Building Bazley's bound for ¹Σ⁺, ³Σ⁺ and ³Π in LiHeH⁴⁺ (line with spacings R and 5R/4, R = 1.25 bohr)

Two electrons move in the continuum around fixed nuclei: Li, H and He lie on a line in that order, with spacings R and 5R/4, where R = 1.25. In atomic units Ĥ = h₁ + h₂ + 1/r₁₂, with h = −∇²/2 − 3/r_Li − 1/r_H − 2/r_He. Energies omit the nuclear repulsion, 3/1.25 + 2/1.563 + 6/2.813 ≈ 5.813. The point group is C∞v, of whose rotations about the z axis only multiples of 45° are used to sort the states. In each of the sectors ¹Σ⁺ (totally symmetric), ³Σ⁺ and ³Π (transforming like x), the levels are E₀ ≤ E₁ ≤ …, with each multiplet counted once. Which configurations carry the lower bound on E₀?

Bounds are rounded outwards (lower ones down, upper ones up). Gaps and percentages come from the printed numbers.

The states of h below −0.87 are counted by the eigenvalues above 1 of its Birman–Schwinger kernel. Expanding that in 1950 Sturmians, with a bound on the rest, shows that eigenvalue number 29 is at most 0.98, so there are only 28: 10×σ + 5×π + 3×δ + φ. Gaussian orbitals |i⟩ approximate those, and 3×π + 6×σ + δ more, marked °, allow for correlation. Bounds on their residuals prove h ≥ Σ eᵢ|i⟩⟨i| − 0.87(1 − P), where P projects on all 42. These are the main ones used below, with their radius about the centre of charge, their mean inverse distance from each kind of centre (which shows where they sit) and their e:

orbital | √⟨r²⟩ | ⟨1/r_Li⟩ | ⟨1/r_H⟩ | ⟨1/r_He⟩ | e
1σ | 1.24 | 2.96 | 0.85 | 0.36 | −6.039
2σ | 1.55 | 0.50 | 0.95 | 1.63 | −3.871
3σ | 1.41 | 0.82 | 1.25 | 1.07 | −3.099
1π | 1.69 | 0.78 | 0.71 | 0.42 | −2.490
4σ | 2.4 | 0.81 | 0.51 | 0.31 | −2.132
2π | 2.2 | 0.51 | 0.55 | 0.59 | −1.874
5σ | 2.7 | 0.45 | 0.55 | 0.50 | −1.710
3π | 3.3 | 0.41 | 0.43 | 0.31 | −1.340
8σ | 4.1 | 0.40 | 0.31 | 0.23 | −1.155
5π | 4.1 | 0.31 | 0.32 | 0.32 | −1.051
6π° | 2.4 | 0.69 | 0.89 | 0.42 | −0.753
12σ° | 3.0 | 0.83 | 0.61 | 0.49 | −0.462
8π° | 2.6 | 0.94 | 0.62 | 0.62 | −0.335
13σ° | 2.9 | 1.16 | 0.67 | 0.57 | −0.330
14σ° | 1.9 | 0.91 | 0.99 | 1.01 | −0.203
16σ° | 1.3 | 2.74 | 1.89 | 0.47 | 2.693

Without repulsion a configuration has its bare energy, the sum of its e. A state with an electron outside P is only known to lie above −6.039 − 0.87 = −6.909, a ceiling on every bound from these orbitals. Bazley's projection restores part of the repulsion: by Cauchy–Schwarz, 1/r₁₂ is at least the operator that is (Q r₁₂ Q)⁻¹ on a set Q of configurations and 0 elsewhere, so that replacement lowers every level. A bound is set either by an eigenvalue of the matrix inside Q or by something left outside. Q starts from the lowest configuration. Each later step adds the lowest one outside if that holds the bound down, and otherwise the one that gains most at that step. The first few give a certificate: with their bare energies D on a diagonal and a rounded matrix M ≥ Q r₁₂ Q, completing squares in D + M⁻¹ − x leaves as many negative ones as there are eigenvalues below x. That is done with the exact M⁻¹ and shown rounded, without terms under 0.0005, and rounding M and x can leave it a little below the table's row for the same configurations. The conclusions use each table's last row, and not these short certificates.

¹Σ⁺ has 16·17/2 (σ⊗σ) + 8·9/2 (π⊗π) + 4·5/2 (δ⊗δ) + 1·2/2 (φ⊗φ) = 183 configurations. From above, 256 correlated Gaussians give −10.3926, which leaves 1.6854 to recover from bare (1σ)².

added to Q | its bare energy | bound set by | E₀ ≥ | recovered
(1σ)² | −6.039 − 6.039 = −12.078 | Q's matrix | −10.729 | 80.0%
1σ 4σ | −6.039 − 2.132 = −8.171 | Q's matrix | −10.702 | 81.6%
1σ 3σ | −6.039 − 3.099 = −9.138 | Q's matrix | −10.691 | 82.3%
1σ 2σ | −6.039 − 3.871 = −9.910 | Q's matrix | −10.681 | 82.9%
1σ 16σ° | −6.039 + 2.693 = −3.346 | Q's matrix | −10.670 | 83.5%
1σ 12σ° | −6.039 − 0.462 = −6.501 | Q's matrix | −10.659 | 84.2%
1σ 8σ | −6.039 − 1.155 = −7.194 | Q's matrix | −10.648 | 84.8%
all 183 |  | Q's matrix | −10.515 | 92.7%

For the first three, with x = −10.694:

rows of M | rows of M⁻¹, to four decimals | diagonal of D + M⁻¹ − x
0.742  −0.179  0.129 | 1.3950  0.1316  −0.0893 | 0.0110
−0.179  1.808  −0.131 | 0.1316  0.5684  0.0315 | 3.0914
0.129  −0.131  1.823 | −0.0893  0.0315  0.5571 | 2.1131

The quadratic form is about 3.091(v₂ + 0.043v₁ + 0.010v₃)² + 2.113(v₃ − 0.043v₁)² + 0.0015v₁². Outside Q nothing is below 1σ 2σ at −9.910, so E₀ ≥ −10.694, against the table's −10.691.

³Σ⁺ has 16·15/2 (σ⊗σ) + 8·7/2 (π⊗π) + 4·3/2 (δ⊗δ) = 154 configurations. From above, 256 correlated Gaussians give −9.4690, which leaves 0.4410 to recover from bare 1σ 2σ.

added to Q | its bare energy | bound set by | E₀ ≥ | recovered
1σ 2σ | −6.039 − 3.871 = −9.910 | Q's matrix | −9.499 | 93.2%
1σ 3σ | −6.039 − 3.099 = −9.138 | Q's matrix | −9.486 | 96.1%
2σ 3σ | −3.871 − 3.099 = −6.970 | Q's matrix | −9.483 | 96.8%
1σ 5σ | −6.039 − 1.710 = −7.749 | Q's matrix | −9.482 | 97.1%
2σ 4σ | −3.871 − 2.132 = −6.003 | Q's matrix | −9.480 | 97.5%
2σ 13σ° | −3.871 − 0.330 = −4.201 | Q's matrix | −9.480 | 97.5%
1σ 14σ° | −6.039 − 0.203 = −6.242 | Q's matrix | −9.479 | 97.7%
all 154 |  | Q's matrix | −9.474 | 98.9%

For the first three, with x = −9.484:

rows of M | rows of M⁻¹, to four decimals | diagonal of D + M⁻¹ − x
2.431  −0.587  −0.219 | 0.4476  0.1343  0.0418 | 0.0216
−0.587  1.924  0.102 | 0.1343  0.5615  −0.0138 | 0.9075
−0.219  0.102  2.018 | 0.0418  −0.0138  0.5008 | 3.0148

The quadratic form is about 3.015(v₃ + 0.014v₁ − 0.005v₂)² + 0.907(v₂ + 0.148v₁)² + 0.0010v₁². Outside Q nothing is below 1σ 4σ at −8.171, so E₀ ≥ −9.484, against the table's −9.483.

³Π has 16·8 (σ⊗π) + 8·4 (π⊗δ) + 4·1 (δ⊗φ) = 164 configurations. From above, 256 correlated Gaussians give −7.8886, which leaves 0.6404 to recover from bare 1σ 1π.

added to Q | its bare energy | bound set by | E₀ ≥ | recovered
1σ 1π | −6.039 − 2.490 = −8.529 | Q's matrix | −7.939 | 92.1%
1σ 3π | −6.039 − 1.340 = −7.379 | Q's matrix | −7.931 | 93.4%
1σ 6π° | −6.039 − 0.753 = −6.792 | Q's matrix | −7.925 | 94.3%
1π 4σ | −2.490 − 2.132 = −4.622 | Q's matrix | −7.921 | 94.9%
1σ 8π° | −6.039 − 0.335 = −6.374 | Q's matrix | −7.920 | 95.1%
1σ 5π | −6.039 − 1.051 = −7.090 | Q's matrix | −7.918 | 95.4%
3σ 2π | −3.099 − 1.874 = −4.973 | Q's matrix | −7.917 | 95.6%
all 164 |  | Q's matrix | −7.897 | 98.7%

For the first three, with x = −7.926:

rows of M | rows of M⁻¹, to four decimals | diagonal of D + M⁻¹ − x
1.695  −0.340  −0.154 | 0.6143  0.0873  0.0749 | 0.0113
−0.340  3.062  −0.779 | 0.0873  0.3718  0.1396 | 0.9188
−0.154  −0.779  2.171 | 0.0749  0.1396  0.5160 | 1.6500

The quadratic form is about 1.650(v₃ + 0.045v₁ + 0.085v₂)² + 0.907(v₂ + 0.089v₁)² + 0.0007v₁². Outside Q nothing is below 1σ 2π at −7.913, so E₀ ≥ −7.926, against the table's −7.925.

Taking out of the full Q every configuration with an orbital of one symmetry lowers the bounds by:

orbitals | ¹Σ⁺ | ³Σ⁺ | ³Π
σ | 1.563 (to bare (1σ)²) | 0.436 (to bare 1σ 2σ) | 0.632 (to bare 1σ 1π)
π | 0.035 | 0.001 | 0.632 (to bare 1σ 1π)
δ | under 0.001 | under 0.001 | 0.005
φ | under 0.001 | unused | under 0.001

The full bounds took 30 s. In the vector that attains each (uncertified), the slack comes from the projected repulsion and from replacing h by e. Those two parts reach from the unrounded bound up to that vector's own true energy, and so need not add up to the gap to the Gaussians' upper bound. That gap is also given relative to the ionization energy (the ion's ground energy, from a separate trial function, less this level's upper bound: −6.038 + 10.392 = 4.354 for ¹Σ⁺, −6.038 + 9.469 = 3.431 for ³Σ⁺, −6.038 + 7.888 = 1.850 for ³Π).

sector | leading weights | true − projected repulsion | ⟨h₁ + h₂⟩ − bare | gap
¹Σ⁺ | (1σ)² 0.971, 1σ 2σ 0.010, 1σ 3σ 0.0063 | 1.5929 − 1.4627 = 0.1302 | 0.0087 | 0.1224 (2.8%)
³Σ⁺ | 1σ 2σ 0.974, 1σ 3σ 0.024, 1σ 5σ 0.00023 | 0.4162 − 0.4154 = 0.0008 | 0.0038 | 0.0050 (0.15%)
³Π | 1σ 1π 0.912, 1σ 2π 0.072, 1σ 3π 0.010 | 0.5714 − 0.5664 = 0.0050 | 0.0054 | 0.0084 (0.45%)